Three lower bounds compared for a quadratic-plus-quartic potential in four dimensions

(a) A particle in four dimensions has H = −∇² + V with V = r⁴ + r² (ħ²/2m = 1). E₀ is its lowest energy. Bound E₀ by a solvable potential, by a factorization and by Temple's inequality.
(b) E₀ is its lowest energy with angular momentum ℓ = 3. The rest is as in (a).

Bounds are rounded outwards (lower ones down, upper ones up), and energy variances are rounded up. Gaps, percentages and ratios of misses come from the rounded numbers as printed.

(a) The ground state has no node, so work among radial states. Here ∇²ψ = ψ″ + 3ψ′/r, with weight r³.

The harmonic potential V₀ = 25r²/9 has levels eₙ = (5/3)(4n + 4). Since
  V − V₀ + 64/81 = r⁴ − 16r²/9 + 64/81 = (r² − 8/9)² ≥ 0
min–max gives E₀ ≥ 20/3 − 64/81 = 476/81.

For real W(r), integrating ‖ψ′ + Wψ‖² by parts gives H = A†A + U, with A = d/dr + W and U = V + div W − W², where div W = W′ + 3W/r (it is enough to treat ψ that vanish near r = 0). As A†A ≥ 0, E₀ ≥ inf U, and a number lies under U if the difference can be written with no negative term. With W = kr² + br + a, U = (1 − k²)r⁴ − 2bkr³ + (−2ak − b² + 1)r² + (5k − 2ab)r + 4b − a² + 3a/r, and inf U is largest near a = 0.179, b = 1.05 and k = 0.641. For W = 16r²/25 + 26r/25 + 19/100,
  div W = 16r/5 + 104/25 + 57/(100r) and W² = 256r⁴/625 + 832r³/625 + 828r²/625 + 247r/625 + 361/10000
  U = 369r⁴/625 − 832r³/625 − 203r²/625 + 1753r/625 + 41239/10000 + 57/(100r)
  r(U − 77/12) = 369r⁵/625 − 832r⁴/625 − 203r³/625 + 1753r²/625 − 68783r/30000 + 57/100 = (r − 5/4)²[(369/625)r(r − 2/3)² + (233/250)(r − 5/8)² + 173r/10000 + 59/80000] + r²/2000 + 1207r/480000 ≥ 0
so E₀ ≥ 77/12 > 6.4166.

Let E₁ be the next level in this sector. The harmonic potential V₀ = 4r² has levels eₙ = 2(4n + 4). Since
  V − V₀ + 9/4 = r⁴ − 3r² + 9/4 = (r² − 3/2)² ≥ 0
min–max gives E₁ ≥ 16 − 9/4 = 55/4. If E₁ ≥ ρ, then (H − E₀)(H − ρ) ≥ 0, so a state of mean energy η < ρ and variance σ² gives Temple's bounds η − σ²/(ρ − η) ≤ E₀ ≤ η.

For ψ = (1 + 2r²/3)φ with φ = e^(−4r²/3), (H − 6)ψ = (2r⁶/3 − 83r⁴/27 + 37r²/9 − 2/3)φ. Averaging over the normalized φ², ⟨rⁿ⁺²⟩/⟨rⁿ⟩ = 3(n + 4)/16, so ⟨r²⟩ = 3/4, ⟨r⁴⟩ = 27/32, ⟨r⁶⟩ = 81/64, ⟨r⁸⟩ = 1215/512, ⟨r¹⁰⟩ = 10935/2048 and ⟨r¹²⟩ = 229635/16384. Then
  ‖ψ‖² = ⟨4r⁴/9 + 4r²/3 + 1⟩ = 3/8 + 1 + 1 = 19/8
  (ψ, (H − 6)ψ) = ⟨4r⁸/9 − 112r⁶/81 − r⁴/3 + 11r²/3 − 2/3⟩ = 135/128 − 7/4 − 9/32 + 11/4 − 2/3 = 425/384
  ‖(H − 6)ψ‖² = ⟨4r¹²/9 − 332r¹⁰/81 + 10885r⁸/729 − 6358r⁶/243 + 21r⁴ − 148r²/27 + 4/9⟩ = 25515/4096 − 11205/512 + 54425/1536 − 3179/96 + 567/32 − 37/9 + 4/9 = 8785/12288
so η = 6 + (425/384)/(19/8) = 5897/912 and σ² = (8785/12288)/(19/8) − (425/912)² < 0.0839. Thus E₀ ≥ 5897/912 − 0.0839/(55/4 − 5897/912) > 6.4544.

So 6.4544 ≤ E₀ ≤ 6.4661, a gap of 0.18% of the zero-point energy. Numerically (uncertified) E₀ ≈ 6.46291. On the same scale the lower bounds 5.8765, 6.4166 and 6.4544 miss it by 9.1%, 0.72% and 0.13%, and the upper by 0.049%. Here Temple's inequality comes 0.04631/0.00851 ≈ 5.4 times closer than the factorization.

(b) Writing ψ = r³Yf(r), with Y a spherical harmonic, makes f a radial function in 10 dimensions, with ∇²f = f″ + 9f′/r and weight r⁹.

The harmonic potential V₀ = 49r²/9 has levels eₙ = (7/3)(4n + 10). Since
  V − V₀ + 400/81 = r⁴ − 40r²/9 + 400/81 = (r² − 20/9)² ≥ 0
min–max gives E₀ ≥ 70/3 − 400/81 = 1490/81.

For real W(r), integrating ‖f′ + Wf‖² by parts gives H = A†A + U, with A = d/dr + W and U = V + div W − W², where div W = W′ + 9W/r (it is enough to treat f that vanish near r = 0). With W = br² + a, U = (1 − b²)r⁴ + (1 − 2ab)r² + 11br − a² + 9a/r, and inf U is largest near a = 1.35 and b = 0.995. For W = 49r²/50 + 69/50,
  div W = 539r/50 + 621/(50r) and W² = 2401r⁴/2500 + 3381r²/1250 + 4761/2500
  U = 99r⁴/2500 − 2131r²/1250 + 539r/50 − 4761/2500 + 621/(50r)
  r(U − 471/25) = 99r⁵/2500 − 2131r³/1250 + 539r²/50 − 51861r/2500 + 621/50 = (r − 4/3)²[(r − 3)²(99r/2500 + 429/1250) + 523r/2500 + 2851/1875] + 2(r − 29/20)² + 11r/4500 + 557/27000 ≥ 0
so E₀ ≥ 471/25 = 18.84.

The harmonic potential V₀ = 25r²/4 has levels eₙ = (5/2)(4n + 10). Since
  V − V₀ + 441/64 = r⁴ − 21r²/4 + 441/64 = (r² − 21/8)² ≥ 0
min–max gives E₁ ≥ 35 − 441/64 = 1799/64 > 28.

For f = (1 + r²)φ with φ = e^(−3r²/2), (H − 19)f = (r⁶ − 7r⁴ + 15r² − 9)φ. Averaging over the normalized φ², ⟨rⁿ⁺²⟩/⟨rⁿ⟩ = (n + 10)/6, so ⟨r²⟩ = 5/3, ⟨r⁴⟩ = 10/3, ⟨r⁶⟩ = 70/9, ⟨r⁸⟩ = 560/27, ⟨r¹⁰⟩ = 560/9 and ⟨r¹²⟩ = 5600/27. Then
  ‖f‖² = ⟨r⁴ + 2r² + 1⟩ = 10/3 + 10/3 + 1 = 23/3
  (f, (H − 19)f) = ⟨r⁸ − 6r⁶ + 8r⁴ + 6r² − 9⟩ = 560/27 − 140/3 + 80/3 + 10 − 9 = 47/27
  ‖(H − 19)f‖² = ⟨r¹² − 14r¹⁰ + 79r⁸ − 228r⁶ + 351r⁴ − 270r² + 81⟩ = 5600/27 − 7840/9 + 44240/27 − 5320/3 + 1170 − 450 + 81 = 67/27
so η = 19 + (47/27)/(23/3) = 3980/207 and σ² = (67/27)/(23/3) − (47/207)² < 0.273. Thus E₀ ≥ 3980/207 − 0.273/(28 − 3980/207) > 19.1959.

So 19.1959 ≤ E₀ ≤ 19.2271, a gap of 0.16% of the height above the bottom of the well. Numerically (uncertified) E₀ ≈ 19.21752. On the same scale the lower bounds 18.3950, 18.8400 and 19.1959 miss it by 4.3%, 2.0% and 0.11%, and the upper by 0.050%. Here Temple's inequality comes 0.37752/0.02162 ≈ 17 times closer than the factorization.